A one-dimensional cluster A₃B₂ with contact forces

The real line holds three bosons A of mass 2 and two bosons B of mass 9. H = Σpᵢ²/2mᵢ + Σgᵢⱼδ(xᵢ − xⱼ) over ten pairs (ħ = 1), where g(AA) = 0, g(AB) = −1 and g(BB) = 0. Is A₃B₂ stable, and where is the bottom E of its spectrum?

Decimal bounds, including those on the margin of stability, are rounded outwards (lower ones down, upper ones up). Percentages come from the printed bounds.

A pair of reduced mass μ has the cusp exp(−κ|x|), with κ = −μg: κ(AA) = 0 × 1 = 0, κ(AB) = 1 × 18/11 = 18/11 and κ(BB) = 0 × 9/2 = 0. So AB is bound at −½ × 18/11 × 1 = −9/11.

Hall–Post: the internal kinetic energy is the sum of the pairs' relative ones with weights (mᵢ + mⱼ)/24, and each weight divides that pair's energy. That gives E ≥ −6 × (9/11)/(11/24) = −1296/121 ≥ −10.7108.

Barta: E is at least the least Hψ/ψ of any positive ψ. The product ψ of the ten cusps cancels every δ, and decays in each gap at the rate a = Σκ of the pairs spanning it. With vᵢ = −∂ᵢ ln ψ/mᵢ, the six orderings up to reflection have
ordering | a | v | Hψ/ψ = −Σ½mv² | probability
AAABB | 36/11, 72/11, 108/11, 54/11 | −18/11, −18/11, −18/11, 6/11, 6/11 | −324/121 − 324/121 − 324/121 − 162/121 − 162/121 = −1296/121 | 9/104
AABAB | 36/11, 72/11, 54/11, 54/11 | −18/11, −18/11, 2/11, 0, 6/11 | −324/121 − 324/121 − 18/121 − 162/121 = −828/121 | 9/52
AABBA | 36/11, 72/11, 54/11, 36/11 | −18/11, −18/11, 2/11, 2/11, 18/11 | −324/121 − 324/121 − 18/121 − 18/121 − 324/121 = −1008/121 | 27/104
ABAAB | 36/11, 54/11, 54/11, 54/11 | −18/11, −2/11, 0, 0, 6/11 | −324/121 − 18/121 − 162/121 = −504/121 | 3/13
ABABA | 36/11, 54/11, 54/11, 36/11 | −18/11, −2/11, 0, 2/11, 18/11 | −324/121 − 18/121 − 18/121 − 324/121 = −684/121 | 9/52
BAAAB | 54/11, 54/11, 54/11, 54/11 | −6/11, 0, 0, 0, 6/11 | −162/121 − 162/121 = −324/121 | 1/13
The least value, in AAABB, proves E ≥ −1296/121 ≥ −10.7108. The probabilities go as 1/Πa, halved for ABABA and BAAAB with no separate mirror image, and averaging gives E ≤ −918/143 ≤ −6.4195.

The v need not be a gradient. Squaring ∂ᵢ + mᵢvᵢ proves E ≥ −max Σ½mv² whenever the separation speeds of two neighbours, before and after their exchange, add up to at least −2g: 0 for AA, 2 for AB and 0 for BB. The optimum rounds to this, with v reversed and negated in mirror images.
ordering | v | Σ½mv²
AAABB | −1.31, −1.31, −1.31, 0.44, 0.44 | 6.8907
AABAB | −1.5, −1.5, −0.09, 0.16, 0.73 | 6.9601
AABBA | −1.45, −1.45, 0.15, 0.15, 1.58 | 6.9039
ABAAB | −1.62, −0.5, 0.09, 0.09, 0.83 | 6.86565
ABABA | −1.66, −0.4, 0, 0.4, 1.66 | 6.9512
BAAAB | −0.88, 0, 0, 0, 0.88 | 6.9696
In AABBA, for instance, AA has 2 × 0 = 0, AB has 1.6 + 0.4 = 2 with ABABA, BB has 2 × 0 = 0 and BA has 1.43 + 0.57 = 2 with AABAB. Hence E ≥ −6.9696.

For an upper bound, let the rate in a gap depend freely on the two groups that it separates: a = 3.1 for A–A₂B₂, 6 for B–A₃B, 6.1 for A₂–AB₂, 6 for AB–A₂B and 9 for B₂–A₃.
ordering | probability | v | Σ½mv² | contacts Σga
AAABB | 0.1137 | −1.55, −1.5, −1.45, 1/3, 2/3 | 9.255 | −9
AABAB | 0.1705 | −1.55, −1.5, 1/90, 0, 2/3 | 6.653 | −6.1 − 6 − 6 = −18.1
AABBA | 0.3300 | −1.55, −1.5, 1/90, 29/90, 1.55 | 7.523 | −6.1 − 3.1 = −9.2
ABAAB | 0.1733 | −1.55, −29/90, 0, 0, 2/3 | 4.870 | −3.1 − 6 − 6 = −15.1
ABABA | 0.1677 | −1.55, −29/90, 0, 29/90, 1.55 | 5.739 | −3.1 − 6 − 6 − 3.1 = −18.2
BAAAB | 0.0448 | −2/3, 0, 0, 0, 2/3 | 4.000 | −6 − 6 = −12
The unrounded entries give E ≤ −6.6977, and sums of 3, 8 and 24 such functions, with identical particles told apart and then symmetrized, give −6.7160, −6.7680 and −6.7778 (5.1 s).

Against E ≤ −6.7778, relative gaps are 58% for Hall–Post, 58% for Barta and 2.0% for the unrounded v, whose bound is −6.9155 (10 ms). Uncertified, the optimum's multipliers (and the trial state) give probability 0.360 (0.330) to AABBA, 0.175 (0.181) to AABAB and 0.152 (0.163) to ABABA, the trial state's three likeliest orderings, while ⟨δ⟩ is 1.41 (1.41) for AA, 2.31 (2.26) for AB and 2.21 (2.50) for BB.

The same bound on the fragments gives thresholds of at least −4.4192 for A + A₂B₂, at least −2.4930 for B + A₃B, at least −2.4684 for AB + A₂B, at least −2.0780 for A₂ + AB₂ and 0 for B₂ + A₃. So A₃B₂ is stable, by at least 2.3586, or about 35% of |E|.